The ground-state spin of Cr₉Ni₃ as a ring of 11 with one edge capped

Sites 1, 2, 3, 5, 6, 8, 9, 11, 12 are Cr³⁺ (s = 3/2); sites 4, 7, 10 are Ni²⁺ (s = 1). H = Σ J Sᵢ·Sⱼ over 13 bonds (model values, cm⁻¹):
J = 12 on 1–12, 2–12, 3–4, 4–5, 6–7, 7–8, 9–10, 10–11
J = 8 on 1–2, 1–11, 2–3, 5–6, 8–9
Without diagonalizing, which total spin from 1/2 to 33/2 has the least energy E(S)? M is the total Sᶻ.

Bounds are rounded outwards (lower ones down, upper ones up) unless marked “about”. Differences and the percentage come from the printed bounds.

Lieb–Mattis fails on the loop 1–2–12–1, with its 3 antiferromagnetic bonds. A best collinear state turns 3, 5, 7, 9, 11, 12 down and frustrates 1–2, for an energy −252 + 2×18 = −216 and |M| = 1/2. A matrix-product state certifies E(1/2) ≤ −286.28. Any sector with a lower bound above that is out.

Split H − 27.5M into solvable pieces, whose minima add up to a lower bound. S(A) sums the spins on the sites A, and a ⊗ b → c gives the sizes of two spins and of their sum. M′ is a piece's own M:
  5.5 S₁·S₁₁ − 7.75M′ is least at 3/2 ⊗ 3/2 → 1: 5.5×(−2.75) − 7.75×1 = −22.875; likewise S₂·S₃
  1.5 S₁·S₁₂ − 1.5M′ is least at 3/2 ⊗ 3/2 → 0: 1.5×(−3.75) − 1.5×0 = −5.625; likewise S₂·S₁₂
  9 S₃·S₄ − 13.5M′ is least at 3/2 ⊗ 1 → 1/2: 9×(−2.5) − 13.5×(1/2) = −29.25; likewise S₁₀·S₁₁
  8 S₄·S₅ − 12M′ is least at 1 ⊗ 3/2 → 1/2: 8×(−2.5) − 12×(1/2) = −26; likewise S₉·S₁₀
  6 S₅·S₆ − 11.75M′ is least at 3/2 ⊗ 3/2 → 1: 6×(−2.75) − 11.75×1 = −28.25; likewise S₈·S₉
  8 S₆·S₇ − 12M′ is least at 3/2 ⊗ 1 → 1/2: 8×(−2.5) − 12×(1/2) = −26; likewise S₇·S₈
  2.5 S₁·S(11,12) − 6.25M′ is least at 3/2 ⊗ 3 → 3/2: 2.5×(−6) − 6.25×(3/2) = −24.375; likewise S₂·S(3,12)
  3 S₄·S(3,5) is least at 1 ⊗ 3 → 2: 3×(−4) = −12; likewise S₁₀·S(9,11)
  S₅·S(4,6) − 2M′ is least at 3/2 ⊗ 5/2 → 1: −5.25 − 2×1 = −7.25; likewise S₉·S(8,10)
  S₆·S(5,7) − 1.75M′ is least at 3/2 ⊗ 5/2 → 1: −5.25 − 1.75×1 = −7; likewise S₈·S(7,9)
  3 S₇·S(6,8) is least at 1 ⊗ 3 → 2: 3×(−4) = −12
  4 S(1,2,12)² − 12M′ is least at spin 1/2: 4×0.75 − 12×(1/2) = −3
Bonds in several pieces get their full J: 5.5 + 2.5 = 8 on 1–11; 8 + 2.5 + 1.5 = 12 on 1–12; 9 + 3 = 12 on 3–4; 8 + 3 + 1 = 12 on 4–5, 6–7; 6 + 2×1 = 8 on 5–6 (and bonds equivalent by symmetry). The pieces' fields total 12 + 7.75 + 6.25 + 1.5 = 27.5 on 1, 2; 13.5 + 7.75 + 6.25 = 27.5 on 3, 11; 13.5 + 12 + 2 = 27.5 on 4, 10; 12 + 11.75 + 2 + 1.75 = 27.5 on 5, 6, 8, 9; 2×12 + 2×1.75 = 27.5 on 7; 12 + 2×6.25 + 2×1.5 = 27.5 on 12. Subtract the squares' s(s+1) terms, 45. The sum is −2×22.875 − 2×5.625 − 2×29.25 − 2×26 − 2×28.25 − 2×26 − 2×24.375 − 2×12 − 2×7.25 − 2×7 − 12 − 3 − 45 = −437.25, so at M = S, E(S) ≥ −437.25 + 27.5S. That reaches −286.28 at S ≈ 5.49, and excludes S ≥ 11/2.

A moment bound minimizes ⟨H⟩ requiring only ⟨O†O⟩ ≥ 0 for spin polynomials O of a given degree (at degree 3, scalars and vectors on connected sites), and that S² acts as S(S+1) in the moments used. Optimality adds two facts about a sector's lowest state: ⟨[H, Sᵢ·Sⱼ×Sₖ]⟩ = 0, and ⟨[O, [H, O]]⟩ ≥ 0 for O = Σ c Sᵢ·Sⱼ. Certified bounds on E(S) (costs are for S = 1/2), with a dash where one wasn't run:
S | multiplets | degree 1 (36 moments, <0.1 s) ≥ | degree 2 (1167, 2 s) ≥ | + optimality (1167, 3 s) ≥ | + degree 3 (2227, 6 s) ≥ | trial ≤
1/2 | 52,013 | −378.36 | −289.64 | −288.84 | −287.12 | −286.28
3/2 | 93,919 | −373.84 | −285.42 | −284.50 | −282.69 | −280.53
5/2 | 118,707 | −366.06 | −277.37 | – | – | –
7/2 | 124,298 | −355.03 | −265.57 | – | – | –
9/2 | 113,491 | −340.64 | −249.92 | – | – | –
11/2 | 92,271 | −322.81 | −230.39 | – | – | –
The spins not listed are already excluded.

Degree 1 removes none; degree 2 removes S = 3/2 to 9/2. E(1/2) is enclosed to 0.84 cm⁻¹ (0.29% of 286.28). So the ground state has S = 1/2, as the collinear state suggests. The lowest level of another spin lies between −282.69 + 286.28 = 3.59 and −280.53 + 287.12 = 6.59 cm⁻¹ higher. In H − hM, no higher spin crosses before h = 3.59 cm⁻¹, about 3.8 T at g = 2 (0.9337 cm⁻¹ per tesla).

Uncertified, symmetrized ⟨Sᵢ·Sⱼ⟩ at S = 1/2 in the last relaxation (trial state in brackets), for one bond of each symmetry class: 1.09 (1.18) on 1–2, −2.96 (−2.96) on 1–11, −2.62 (−2.63) on 1–12, −1.92 (−1.92) on 3–4, −1.90 (−1.90) on 4–5, −2.99 (−2.98) on 5–6, −1.91 (−1.91) on 6–7.